Building the Kantorovich potential of five electrons on 9 sites of a honeycomb lattice

A finite lattice model has five electrons, at most one per site. Along two unit vectors at 60°, the sites are A (2,0), B (5,0), C (0,1), D (1,1), E (3,1), F (4,1), G (1,2), H (2,2), J (0,3):

     A     B
  C D   E F
     G H
    J

The Coulomb pair energy 100/r is rounded to w = 100, 58, 50, 38, 33, 29, 28, 25, 23, 22 at squared distances r² = 1, 3, 4, 7, 9, 12, 13, 16, 19, 21. The mean occupations are ρ = A 0.8, B 0.45, C 0.8, D 0.7, E 0.5, F 0.4, G 0.5, H 0.4, J 0.45. A plan is a mixture of configurations (lists of occupied sites) with these means, and V is the least mean repulsion of any plan. No quantum state with these occupations has less.

The pair energies are
   B  C   D  E   F   G   H   J
A 33 58 100 58  38  58  50  38
B    22  28 58 100  29  38  23
C       100 33  25  58  38  50
D           50  33 100  58  58
E              100  58 100  38
F                   38  58  29
G                      100 100
H                           58

Given any potential u on the sites, call a configuration's repulsion minus its sum of u its net energy. If c is the lowest of the 126 net energies, averaging gives V ≥ c + Σ u_i ρ_i. Start from u = 0. The lowest configuration is ABCHJ, so V ≥ c = 33 + 58 + 50 + 38 + 22 + 38 + 23 + 38 + 50 + 58 = 408.

If every lowest configuration has at most k electrons in a set S, but ρ(S) > k, raising u on S by δ gains δ(ρ(S) − k), until a fuller configuration ties. Each step scans many sets for an S with a large gain. It lists the configurations that are lowest, then one that ties with them soonest and its present net energy. A site written twice counts double, and is raised by 2δ.
1. S = DG has ρ = 1.2 but gets none from ABCHJ. ABCFG has 1 there, at 459, so δ = 51. Now u = (0, 0, 0, 51, 0, 0, 51, 0, 0), c = 408, V ≥ 469.2.
2. S = ACDEFH has ρ = 3.6 but gets 3 from ABCFG, ABCHJ. ACFHJ has 4 there, at 442, so δ = 34. Now u = (34, 0, 34, 85, 34, 34, 51, 34, 0), c = 306, V ≥ 489.6.
3. S = ACDEGHJ has ρ = 4.15 but gets at most 4 from ABCFG, ABCHJ, ACFHJ. ACEHJ has 5 there, at 521 − 34 − 34 − 34 − 34 = 385, so δ = 79. Now u = (113, 0, 113, 164, 113, 34, 130, 113, 79), c = −10, V ≥ 501.45.
4. S = ADFG has ρ = 2.4 but gets at most 2 from ABCHJ, ACEHJ, ACFHJ. ADFHJ has 3 there, at 520 − 113 − 164 − 34 − 113 − 79 = 17, so δ = 27. Now u = (140, 0, 113, 191, 113, 61, 157, 113, 79), c = −64, V ≥ 512.25.
5. S = BCDGJ has ρ = 2.9 but gets 2 from ACFHJ, ADFHJ. ABCEG has 3 there, at 465 − 140 − 113 − 113 − 157 = −58, so δ = 6. Now u = (140, 6, 119, 197, 113, 61, 163, 113, 85), c = −76, V ≥ 517.65.
6. S = BCDGHJ has ρ = 3.3 but gets 3 from ABCEG, ACFGJ, ACFHJ, ADFHJ. CDFHJ has 4 there, at 507 − 119 − 197 − 61 − 113 − 85 = −68, so δ = 8. Now u = (140, 14, 127, 205, 113, 61, 171, 121, 93), c = −100, V ≥ 520.05.
7. S = ABCDGHJ has ρ = 4.1 but gets 4 from ABCEG, ACFGJ, ACFHJ, ADFHJ, CDFHJ. ABCGH has 5 there, at 484 − 140 − 14 − 127 − 171 − 121 = −89, so δ = 11. Now u = (151, 25, 138, 216, 113, 61, 182, 132, 104), c = −144, V ≥ 521.15.
8. S = DE has ρ = 1.2 but gets at most 1 from ABCEG, ABCGH, ABDHJ, ACFGJ, ACFHJ, ADFHJ, CDFHJ. ACDEJ has 2 there, at 583 − 151 − 138 − 216 − 113 − 104 = −139, so δ = 5. Now u = (151, 25, 138, 221, 118, 61, 182, 132, 104), c = −149, V ≥ 522.15.
9. S = ACDGH has ρ = 3.2 but gets 3 from ABCEG, ABDHJ, ACDEJ, ADFHJ, CDFHJ. ACDFG has 4 there, at 608 − 151 − 138 − 221 − 61 − 182 = −145, so δ = 4. Now u = (155, 25, 142, 225, 118, 61, 186, 136, 104), c = −161, V ≥ 522.95.
10. S = DEGH has ρ = 2.1 but gets 2 from ABCEG, ABDHJ, ACDEJ, ACDFG, ACDFH, ADFHJ, CDFHJ. BCDEG has 3 there, at 536 − 25 − 142 − 225 − 118 − 186 = −160, so δ = 1. Now u = (155, 25, 142, 226, 119, 61, 187, 137, 104), c = −163, V ≥ 523.05.
11. S = ACDEGGHHJ has ρ = 5.05 but gets 5 from ABCEG, ABDHJ, ACDEJ, ACDFG, ACDFH, ADFHJ, BCDEG, CDFHJ. ABCGH has 6 there, at 484 − 155 − 25 − 142 − 187 − 137 = −162, so δ = 1. Now u = (156, 25, 143, 227, 120, 61, 189, 139, 105), c = −168, V ≥ 523.1.

The lowest configurations can now be mixed into ρ, and such a plan attains the bound:
probability | configuration | repulsion | sum of u
0.25 | ABCEG | 33 + 58 + 58 + 58 + 22 + 58 + 29 + 33 + 58 + 58 = 465 | 633
0.15 | ACDEJ | 58 + 100 + 58 + 38 + 100 + 33 + 50 + 50 + 58 + 38 = 583 | 751
0.15 | ADFHJ | 100 + 38 + 50 + 38 + 33 + 58 + 58 + 58 + 29 + 58 = 520 | 688
0.1 | ACDFG | 58 + 100 + 38 + 58 + 100 + 25 + 58 + 33 + 100 + 38 = 608 | 776
0.1 | BCDEG | 22 + 28 + 58 + 29 + 100 + 33 + 58 + 50 + 100 + 58 = 536 | 704
0.1 | CDFHJ | 100 + 25 + 38 + 50 + 33 + 58 + 58 + 58 + 29 + 58 = 507 | 675
0.05 | ABCGH | 33 + 58 + 58 + 50 + 22 + 29 + 38 + 58 + 38 + 100 = 484 | 652
0.05 | ABDHJ | 33 + 100 + 50 + 38 + 28 + 38 + 23 + 58 + 58 + 58 = 484 | 652
0.05 | ACDFH | 58 + 100 + 38 + 50 + 100 + 25 + 38 + 33 + 58 + 58 = 558 | 726
Hence V = 0.25·465 + 0.15·583 + 0.15·520 + 0.1·608 + 0.1·536 + 0.1·507 + 0.05·484 + 0.05·484 + 0.05·558 = 523.1, which is 100.85 below the mean field, Σ_{i<j} w_ij ρ_i ρ_j ≈ 623.95. Relative to that 100.85, the gap was 114% initially, 21% after step 3, 3.0% after step 6, 0.15% after step 9 and 0.050% after step 10.

Other starting points would have given:
trial potential | u, rounded | lowest | V ≥ | gap
the Hartree potential Σ_{j≠i} w_ij ρ_j | 242, 173, 220, 310, 260, 224, 305, 277, 225 | ADFHJ | 490.6 | 32%
the Fermi–Amaldi potential, 4/5 of Σ_{j≠i} w_ij ρ_j | 193, 138, 176, 248, 208, 179, 244, 222, 180 | ACFHJ | 490.3 | 33%
the potential of ρ less the one unit of charge nearest the site (its own first) | 222, 124, 200, 280, 210, 164, 255, 217, 172 | ABCEG | 505.7 | 17%